Sharing out the kinetic energy in H₆⁵⁺ as a piece of the body-centred cubic lattice

Nuclei 1–6, each of charge 1, are fixed at (0,2,1), (1,1,0), (1,1,2), (2,0,1), (2,2,3) and (3,3,2), in units of 1/√3. An electron in ℝ³, at distances r₁, …, r₆ from them, has H = −½Δ − 1/r₁ − … − 1/r₆ in atomic units. How well do fragments of fewer than 6 nuclei bound its ground energy E from below?

Bounds are rounded outwards (lower ones down, upper ones up). Gaps, and the percentages of them closed, come from the printed bounds.

The point group Cs makes the sites within {1,4} equivalent. The distances are
site | to 1 | to 2 | to 3 | to 4 | to 5 | to 6
1 | 0 | 1 | 1 | 1.63 | 1.63 | 1.91
2 | 1 | 0 | 1.15 | 1 | 1.91 | 2
3 | 1 | 1.15 | 0 | 1 | 1 | 1.63
5 | 1.63 | 1.91 | 1 | 1.63 | 0 | 1
6 | 1.91 | 2 | 1.63 | 1.91 | 1 | 0

If H is an average of Hamiltonians with charges on fewer sites, E is at least the average of their ground energies, since H's ground state is a trial state for each of these fragments. If each fragment's weight is shared among its images under Cs, it's enough to match the total charges 2 on {1,4}, 1 on {2}, 1 on {3}, 1 on {5} and 1 on {6}. Single atoms do best with charge 6 each and the weights 1/3, 1/6, 1/6, 1/6 and 1/6, which gives E ≥ −18. For more sites, a search with linear programs picks weights, and charges in steps of 0.5. Beyond pairs it skips some sets of sites, favouring the most spread out. Pairs are certified in spheroidal coordinates, larger fragments by Birman–Schwinger.

With nearest-neighbour pairs:
−½Δ − 3/r₁ − 3/r₂ (sites 1 apart) ≥ −8.199, weight 1/3
−½Δ − 3/r₁ − 3/r₃ (sites 1 apart) ≥ −8.199, weight 1/3
−½Δ − 3/r₅ − 3/r₆ (sites 1 apart) ≥ −8.199, weight 1/3
The charges add up: (1/3)(3) + (1/3)(3) = 2 on {1,4}; (1/3)(3) = 1 on {2}; (1/3)(3) = 1 on {3}; (1/3)(3) = 1 on {5}; (1/3)(3) = 1 on {6}. So E ≥ −(1/3)(8.199) − (1/3)(8.199) − (1/3)(8.199) ≥ −8.199.

With all pairs:
−½Δ − 3/r₁ − 3/r₄ (sites 1.63 apart) ≥ −6.573, weight 1/3
−½Δ − 3/r₂ − 3/r₅ (sites 1.91 apart) ≥ −6.197, weight 1/3
−½Δ − 3/r₃ − 3/r₆ (sites 1.63 apart) ≥ −6.573, weight 1/3
The charges add up: (1/3)(6) = 2 on {1,4}; (1/3)(3) = 1 on {2}; (1/3)(3) = 1 on {3}; (1/3)(3) = 1 on {5}; (1/3)(3) = 1 on {6}. So E ≥ −(1/3)(6.573) − (1/3)(6.197) − (1/3)(6.573) ≥ −6.448.

With triples:
−½Δ − 2/r₁ − 2/r₄ − 2/r₅ (sites 1.63, 1.63, 1.63 apart) ≥ −5.013, weight 1/2
−½Δ − 2/r₂ − 2/r₃ − 2/r₆ (sites 1.15, 2, 1.63 apart) ≥ −5.335, weight 1/2
The charges add up: (1/2)(4) = 2 on {1,4}; (1/2)(2) = 1 on {2}; (1/2)(2) = 1 on {3}; (1/2)(2) = 1 on {5}; (1/2)(2) = 1 on {6}. So E ≥ −(1/2)(5.013) − (1/2)(5.335) ≥ −5.174.

With quadruples:
−½Δ − 1.5/r₁ − 1.5/r₂ − 1.5/r₄ − 2/r₅ (sites 1, 1.63, 1.63, 1, 1.91, 1.63 apart) ≥ −5.497, weight 1/3
−½Δ − 1.5/r₁ − 1.5/r₃ − 1.5/r₄ − 2/r₆ (sites 1, 1.63, 1.91, 1, 1.63, 1.91 apart) ≥ −5.457, weight 1/3
−½Δ − 1.5/r₂ − 1.5/r₃ − 1/r₅ − 1/r₆ (sites 1.15, 1.91, 2, 1, 1.63, 1 apart) ≥ −4.133, weight 1/3
The charges add up: (1/3)(3) + (1/3)(3) = 2 on {1,4}; (1/3)(1.5) + (1/3)(1.5) = 1 on {2}; (1/3)(1.5) + (1/3)(1.5) = 1 on {3}; (1/3)(2) + (1/3)(1) = 1 on {5}; (1/3)(2) + (1/3)(1) = 1 on {6}. So E ≥ −(1/3)(5.497) − (1/3)(5.457) − (1/3)(4.133) ≥ −5.029.

All 6 nuclei together, with 10 Sturmian shells each, give −4.8304 ≤ E ≤ −4.8251 in 1.9 s. Gaps are measured from −4.8251.
fragments | site sets tried | lower | gap/(−E) | previous gap closed | added time
atoms | 5 | −18 | 273% | – | –
nearest-neighbour pairs | 4 | −8.199 | 70% | 74% | 70 ms
all pairs | 11 | −6.448 | 34% | 52% | 0.2 s
triples | 9 | −5.174 | 7.2% | 79% | 6.5 s
quadruples | 7 | −5.029 | 4.2% | 42% | 24 s

By weight, the chosen pairs are 1.72 apart, against 1.43 over all 15 pairs. Searching again without one pair and its equivalents takes −6.448 to −6.809 for {1,4}, −6.809 for {3,6} and −6.677 for {2,5}. The pair bound lets each fragment choose its own state, with these uncertified moments:
state | ⟨−½Δ⟩ | ⟨1/r⟩ at 1,4 | ⟨1/r⟩ at 2 | ⟨1/r⟩ at 3 | ⟨1/r⟩ at 5 | ⟨1/r⟩ at 6
{1,4}, charges 3, 3 | 3.96 | 1.76 | – | – | – | –
{2,5}, charges 3, 3 | 4.09 | – | 1.71 | – | 1.71 | –
{3,6}, charges 3, 3 | 3.96 | – | – | 1.76 | – | 1.76
all 6 | 1.4 | 1.04 | 1.08 | 1.41 | 0.932 | 0.699
On average they pay 4.00 of kinetic energy for 10.4 of attraction, where the real state pays 1.4 for 6.2.

The nuclei repel by at least 11.38, so the −8.199 from nearest-neighbour pairs, unlike the atoms' bound, puts this geometry above −0.5, the energy of hydrogen and 5 distant bare nuclei.